Order of two Bloch levels at Y in an orthorhombic lattice with space group Pbcn

A particle in the infinite continuum has H = −∇² + V, with

V = 0.8 C₁ + 0.5 C₂ − 0.3 C₃
C₁ = cos x sin y sin z
C₂ = sin x sin 2z
C₃ = sin 2y sin z

The coordinates are the phases bᵢ·r of the cell's reciprocal basis, so ∇² = ∂x² + 1.5∂y² + 0.5∂z², with energies in units of ħ²b₁²/2m. Reciprocal vectors G = (h, j, l) have integer entries, and |G|² = h² + 1.5j² + 0.5l².

At Bloch vector k = (0, 1/2, 0), sector A is even under (x, y, z) → (x + π, −y + π, −z), and odd under (−x, y, −z + π). Sector B is even under (−x, y, −z + π), and odd under (x, −y, z + π). Bound their lowest levels, E_A and E_B, and Δ = E_B − E_A.

Bounds and percentage ranges are rounded outwards (lower limits down, upper ones up), and each term in a sum's upper bound is rounded up. Percentages, and bounds on Δ for this V, come from the printed numbers.

Term by term V ≥ −(0.8×1 + 0.5×1 + 0.3×1) = −1.6, and subdividing the cell proves V ≥ v = −0.973.

Sector A has symmetrized waves of kinetic energy 0.875, 1.375, 1.875, …, of which eleven are needed.

function | kinetic energy t | mean square
f₁ = cos(y/2) cos z + sin(y/2) cos z | 0.875 | 1/2
f₂ = cos(x + z) cos(y/2) − cos(x − z) sin(y/2) | 1.875 | 1/2
f₃ = cos(x + z) sin(y/2) − cos(x − z) cos(y/2) | 1.875 | 1/2
f₄ = sin(x + 2z) sin(y/2) − sin(x − 2z) cos(y/2) | 3.375 | 1/2
f₅ = sin(x + 2z) cos(y/2) − sin(x − 2z) sin(y/2) | 3.375 | 1/2
f₆ = cos(3y/2) sin 2z + sin(3y/2) sin 2z | 5.375 | 1/2
f₇ = cos(x + 3z) cos(y/2) − cos(x − 3z) sin(y/2) | 5.875 | 1/2
f₈ = cos(x + 3z) sin(y/2) − cos(x − 3z) cos(y/2) | 5.875 | 1/2
f₉ = sin(x + 2z) sin(3y/2) + sin(x − 2z) cos(3y/2) | 6.375 | 1/2
f₁₀ = sin(x + 2z) cos(3y/2) + sin(x − 2z) sin(3y/2) | 6.375 | 1/2
f₁₁ = cos(5y/2) sin 2z − sin(5y/2) sin 2z | 11.375 | 1/2

C₁f₁ = (1/8) f₄ + (1/8) f₅ + (1/8) f₉ − (1/8) f₁₀
C₂f₁ = −(1/4) f₂ − (1/4) f₃ − (1/4) f₇ − (1/4) f₈
C₃f₁ = (1/4) f₆ − (1/4) f₁₁
Vf₁ = −0.125 f₂ − 0.125 f₃ + 0.1 f₄ + 0.1 f₅ − 0.075 f₆ − 0.125 f₇ − 0.125 f₈ + 0.1 f₉ − 0.1 f₁₀ + 0.075 f₁₁

So f₁ has energy θ = 0.875, and squared couplings (after normalization) w₂ = 0.125² = 0.015625, w₃ = 0.125² = 0.015625, w₄ = 0.1² = 0.01, w₅ = 0.1² = 0.01, w₆ = 0.075² = 0.005625, w₇ = 0.125² = 0.015625, w₈ = 0.125² = 0.015625, w₉ = 0.1² = 0.01, w₁₀ = 0.1² = 0.01 and w₁₁ = 0.075² = 0.005625. W = V − v is nonnegative with mean 0.973 in f₁, so Cauchy–Schwarz gives W ≥ |Wf₁⟩⟨Wf₁|/⟨f₁, Wf₁⟩ (Aronszajn). This rank-one term lifts the lowest level of −∇² + v from −0.098 to at least E, for any E between that and the next level, 0.402, at which Σ w/(t + v − E) ≤ 0.973²/(E + 0.098) − 0.973. At E = 0.4 the left side is 0.03125/0.502 + 0.02/2.002 + 0.005625/4.002 + 0.03125/4.502 + 0.02/5.002 + 0.005625/10.002 ≤ 0.063 + 0.010 + 0.002 + 0.007 + 0.004 + 0.001 = 0.087 and the right is at least 0.928, so E_A ≥ 0.4. V averages 0 in f₂, so f₁ + u f₂ has energy (0.875 − 0.25 u + 1.875 u²)/(1 + u²), and u = 0.12 gives E_A ≤ 0.86.

Sector B starts at t = 0.375, 0.875, 1.375, …, of which nine are needed.

function | t | mean square
g₁ = sin(y/2) | 0.375 | 1/2
g₂ = sin(x + z) cos(y/2) | 1.875 | 1/4
g₃ = sin(x − z) cos(y/2) | 1.875 | 1/4
g₄ = cos(x + 2z) sin(y/2) | 3.375 | 1/4
g₅ = cos(x − 2z) sin(y/2) | 3.375 | 1/4
g₆ = cos(3y/2) sin z | 3.875 | 1/4
g₇ = sin(x + z) cos(3y/2) | 4.875 | 1/4
g₈ = sin(x − z) cos(3y/2) | 4.875 | 1/4
g₉ = cos(5y/2) sin z | 9.875 | 1/4

C₁g₁ = (1/4) g₂ − (1/4) g₃ − (1/4) g₇ + (1/4) g₈
C₂g₁ = −(1/2) g₄ + (1/2) g₅
C₃g₁ = (1/2) g₆ − (1/2) g₉
Vg₁ = 0.2 g₂ − 0.2 g₃ − 0.25 g₄ + 0.25 g₅ − 0.15 g₆ − 0.2 g₇ + 0.2 g₈ + 0.15 g₉

Here θ = 0.375, and w₂ = 0.2²/2 = 0.02, w₃ = 0.2²/2 = 0.02, w₄ = 0.25²/2 = 0.03125, w₅ = 0.25²/2 = 0.03125, w₆ = 0.15²/2 = 0.01125, w₇ = 0.2²/2 = 0.02, w₈ = 0.2²/2 = 0.02 and w₉ = 0.15²/2 = 0.01125. Now W has mean 0.973, and E = −0.1 lies between −0.598 and −0.098. The sum is 0.04/1.002 + 0.0625/2.502 + 0.01125/3.002 + 0.04/4.002 + 0.01125/9.002 ≤ 0.040 + 0.025 + 0.004 + 0.010 + 0.002 = 0.081, against 0.973²/0.498 − 0.973 ≥ 0.928, so E_B ≥ −0.1. V averages 0 in g₂, so g₁ + u g₂ has energy (0.375 + 0.2 u + 0.9375 u²)/(1 + 0.5 u²), and u = −0.13 gives E_B ≤ 0.37.

So far −0.96 ≤ Δ ≤ −0.03, which already puts B lower. Now let P project on a sector's n functions of least kinetic energy, listed above or not. Ritz's upper bound ignores the rest. Schur's lower bound keeps the couplings to them, but lowers V to −0.973 among them. Aronszajn's lowers W = V + 0.973 ≥ 0 to WP(PWP)⁻¹PW, and also bounds the second level, which Temple's inequality needs.

sector | n | Ritz (upper) | Schur | Aronszajn | Temple | (upper − best lower)/splitting | time
A | 1 | 0.88 | 0.40 | 0.40 | no bound | 94% | 4 ms
A | 4 | 0.845 | 0.817 | 0.818 | 0.571 | 5.3% | 4 ms
A | 10 | 0.837 | 0.821 | 0.822 | 0.694 | 2.9% | 5 ms
A | 22 | 0.82526 | 0.82437 | 0.82438 | 0.80877 | 0.17% | 7 ms
A | 55 | 0.824472 | 0.824454 | 0.824455 | 0.823991 | 0.0033% | 13 ms
A | 122 | 0.82445659 | 0.82445603 | 0.82445603 | 0.82443064 | 0.00011% | 36 ms
B | 1 | 0.38 | −0.10 | −0.10 | no bound | 94% | 4 ms
B | 3 | 0.375 | 0.266 | 0.276 | −0.194 | 19% | 4 ms
B | 9 | 0.329 | 0.310 | 0.311 | 0.169 | 3.5% | 5 ms
B | 20 | 0.3160 | 0.3142 | 0.3142 | 0.2819 | 0.35% | 6 ms
B | 45 | 0.314460 | 0.314395 | 0.314396 | 0.312677 | 0.013% | 10 ms
B | 102 | 0.3144041 | 0.3143996 | 0.3143997 | 0.3142115 | 0.00086% | 31 ms

Hence −0.51005689 ≤ Δ ≤ −0.51005193, and B is lower. Among all the levels at this k (uncertified), E_A is shared by bands 5 and 6 and E_B is shared by bands 1 and 2.

First-order perturbation theory gives Δ = −0.5. Second order gives 0.875 − 0.03125/1 − 0.02/2.5 − 0.005625/4.5 − 0.03125/5 − 0.02/5.5 − 0.005625/10.5 ≈ 0.8240779 for A, which is provably too low, by about 0.074% of |Δ|. For B it gives 0.375 − 0.04/1.5 − 0.0625/3 − 0.01125/3.5 − 0.04/4.5 − 0.01125/9.5 ≈ 0.3142126, which is provably too low, by 0.036% to 0.038% of |Δ|.

With λV in place of V, the two unrounded second-order sums predict Δ ≈ −0.5 − 0.009865 λ².

λ | predicted | certified Δ
−1 | −0.510 | [−0.511, −0.510]
0.25 | −0.501 | [−0.501, −0.500]
0.5 | −0.502 | [−0.503, −0.502]
1 | −0.510 | [−0.511, −0.510]
2 | −0.539 | [−0.542, −0.541]
4 | −0.658 | [−0.664, −0.663]